The second [3,1]P° level of four electrons on a many-valley donor of charge 16, from its neighbours in Z

In an isotropic effective-mass model, four electrons with spin and valley labels are bound to a fixed charge Z = 16. In the continuum and in effective hartree, H = Σᵢ(pᵢ²/2 − 16/rᵢ) + Σᵢ<ⱼ 1/rᵢⱼ. The sector [3,1]P° has an orbital function of Young symmetry [3,1] (three electrons can share an orbital, but not four), L = 1 and odd parity, with multiplets at E₁ ≤ E₂ ≤ …. Separate calculations give lower bounds on Y = E₁ + E₂ for two other values of the attracting charge Z, and for each two orthonormal trial states whose sums have kinetic energy at most T, ⟨Σ1/rᵢ⟩ at least A and repulsion at most B:
Z | Y ≥ | T | A | B
10 | −273.1880 | 273.1824 | 58.8243 | 41.8790
18 | −947.3542 | 947.3465 | 109.7158 | 80.1922
For Z = 16 it's also known that −376.3810 ≤ E₁ ≤ −376.3158.
What do these prove about E₂ at Z = 16, with no new integrals?

Bounds are rounded outwards (lower ones down, upper ones up), with square roots rounded up, and Y/Z² and levels without repulsion down. Gaps come from the printed bounds.

E₂ isn't a minimum over states, but by Ky Fan's principle Y is a minimum over orthonormal pairs (in one component of each multiplet), so each row gives an upper bound T − 16A + B. Shrinking all lengths by s makes that s²T − s(16A − B), whose least value is −(16A − B)²/(4T).
From Z = 10: 16A − B = 899.3098, so Y ≤ −626.1274 as it stands, and Y ≤ −740.1264 at s ≈ 1.6460.
From Z = 18: 16A − B = 1675.2606, so Y ≤ −727.9141 as it stands, and Y ≤ −740.6207 at s ≈ 0.8842.

Without repulsion the sector begins with 1s³2p at −416; 1s³3p at −398.2223, so Y ≥ −(229/72)Z² ≥ −814.2223. Gaps below are measured from −740.6207, relative to the 73.6016 between these two.

1. In lengths 1/Z, H/Z² has a unit attracting charge and a positive repulsion of strength 1/Z. So Y/Z² can only rise as Z falls, and Y ≥ (8/9)² × (−947.3542) ≥ −748.5268, a gap of 11%.
2. A minimum of linear functions of Z is concave, and lies above its chords. As 16 = (1/4)·10 + (3/4)·18, Y ≥ (1/4)(−273.1880) + (3/4)(−947.3542) ≥ −778.8127, a gap of 52%. Even −(229/72)Z² alone would lose (229/72) × 6 × 2 = 38.2 to this chord, against the 38.2 lost here.
3. Likewise Y/Z² is concave in 1/Z. As 1/16 = (5/32)/10 + (27/32)/18, Y ≥ 256[(5/32)(−2.7318800) + (27/32)(−2.9239328)] ≥ −740.8447, a gap of 0.30%.
4. By the dilation above, √(−Y) is a maximum of the linear functions (ZA − B)/(2√T), so it's convex in Z. Then √(−Y) ≤ (1/4) × 16.528400 + (3/4) × 30.779120, and Y ≥ −740.7347, a gap of 0.15%.
5. Its slope never exceeds the limit √(229/72), so Z = 10 alone gives √(−Y) ≤ 16.528400 + 6 × 1.783412, and Y ≥ −741.4115, a gap of 1.1%.

Thus −740.7347 ≤ Y ≤ −740.6207, by step 4. Subtracting the opposite bounds on E₁ gives −364.4189 ≤ E₂ ≤ −364.2397, and E₂ − E₁ ≥ 11.8969. Uncertified, an interpolation of separate variational energies at Z = 4, 6, 10 and 18 gives Y ≈ −740.6372, and step 4 with those energies as inputs gives −740.7271. So of the gap of 0.1140, about 0.0165 is in the borrowed trial states, 0.0899 in the chord and 0.0076 in the given lower bounds.